Barta's bound for the XXZ model on a 12-site fragment of the triangular lattice

For 12 spins 1/2, H = Σ (−SᵢˣSⱼˣ − SᵢʸSⱼʸ + 0.5 SᵢᶻSⱼᶻ) over 16 bonds: 1–2, 1–7, 2–3, 2–7, 3–4, 3–8, 4–5, 4–8, 5–6, 5–9, 6–9, 8–10, 8–11, 10–11, 10–12, 11–12. Bound the lowest energy E with total Sᶻ = 0, and the step from E to the lowest energy with Sᶻ = 1.

Bounds are rounded outwards (lower ones down, upper ones up) unless marked “about”, and the stars' minima are rounded down. Errors and the step's range come from the printed bounds.

Every exchange element is −1/2, though the graph has odd loops, so E ≥ min Hψ/ψ for any ψ > 0 on the 924 configurations with 6 spins down. If a counts antiparallel bonds, ψ = 1 has Hψ/ψ = 2 − 0.75a. As a is at most 12 and averages 16×2×6×6/(12×11) = 96/11, −7 ≤ E ≤ −4.545.

Take ψ = tᵃ with t = 1.21. Exchanging an antiparallel bond's spins adds −½t^(the change in a) to the diagonal energy. The worst configuration at each a:
a | configurations | down spins of the worst | Hψ/ψ
12 | 28 | {1,2,4,6,10,11} | −1 − ½(3 + 6t⁻¹ + 2t⁻² + t⁻³) ≥ −5.945
11 | 128 | {1,2,4,5,10,11} | −0.75 − ½(2t + 3 + 6t⁻¹) ≥ −5.940
10 | 218 | {1,4,6,7,8,10} | −0.5 − ½(5t + 4 + t⁻¹) ≥ −5.939
9 | 192 | {1,4,5,7,8,10} | −0.25 − ½(t² + 7t + 1) ≥ −5.718
8 | 116 | {1,6,7,8,10,11} | −½(2t³ + 5t + 1) ≥ −5.297
7 | 108 | {1,4,7,8,10,11} | 0.25 − ½(t³ + t² + 4t + 1) ≥ −4.288
6 | 80 | {1,2,3,4,8,10} | 0.5 − ½(t⁴ + t³ + 2t + 2) ≥ −3.668
5 | 40 | {2,3,4,8,10,11} | 0.75 − ½(t⁴ + 4t) ≥ −2.742
4 | 8 | {1…5,7} | 1 − ½(2t³ + 2t) ≥ −1.982
3 | 4 | {1,2,3,4,7,8} | 1.25 − ½(t⁴ + 2t³) ≥ −1.594
2 | 2 | {1,2,5,6,7,9} | 1.5 − ½(2t⁴) ≥ −0.644
So E ≥ −5.945. Raising t worsens the row a = 10, and lowering it a = 12. Numerically, those values of a hold 30% and 17% of the true state's weight.

For comparison, a star of d bonds with Sᶻ = m has its lowest level at −Δ/4 − ½√((d+1)²/4 + (Δ² − 1)m²) if |m| ≤ (d − 1)/2, where Δ = 0.5 is the zz coupling. Its polarized states, at Δd/4, lie higher. H is half the sum of the stars of 2, 3 and 4 bonds around every site, with the minima −0.125 − ½√(1.5² − 0.75×0.5²), −0.125 − 4/4 and −0.125 − ½√(2.5² − 0.75×0.5²), so E ≥ ½(−5×0.844 − 6×1.125 − 1.357) = −6.1635.

The eigenvector certifies −5.51794 ≤ E ≤ −5.51793. Barta's and Rayleigh's bounds, each optimized, with parameters counted after symmetry and errors relative to that upper end:
  tᵃ (1 parameter): −5.941 (7.7%) and −5.341 (3.2%)
  a factor per bond (8 parameters): −5.912 (7.1%) and −5.452 (1.2%)
  + pairs at distance 2 (13 parameters): −5.578 (1.1%) and −5.5153 (0.048%)
  + all pairs (17 parameters): −5.558 (0.73%) and −5.51742 (0.0092%)
Rayleigh's best t is about 1.417, and at its unrounded value Barta's bound is about −6.9.

With 5 spins down, such functions give [−5.433, −5.3718]. So by them alone the step lies between −5.433 + 5.51742 = 0.08442 and −5.3718 + 5.558 = 0.1862. That sector's eigenvector certifies [−5.37331, −5.37330], and the two eigenvectors narrow the difference to [0.14462, 0.14464].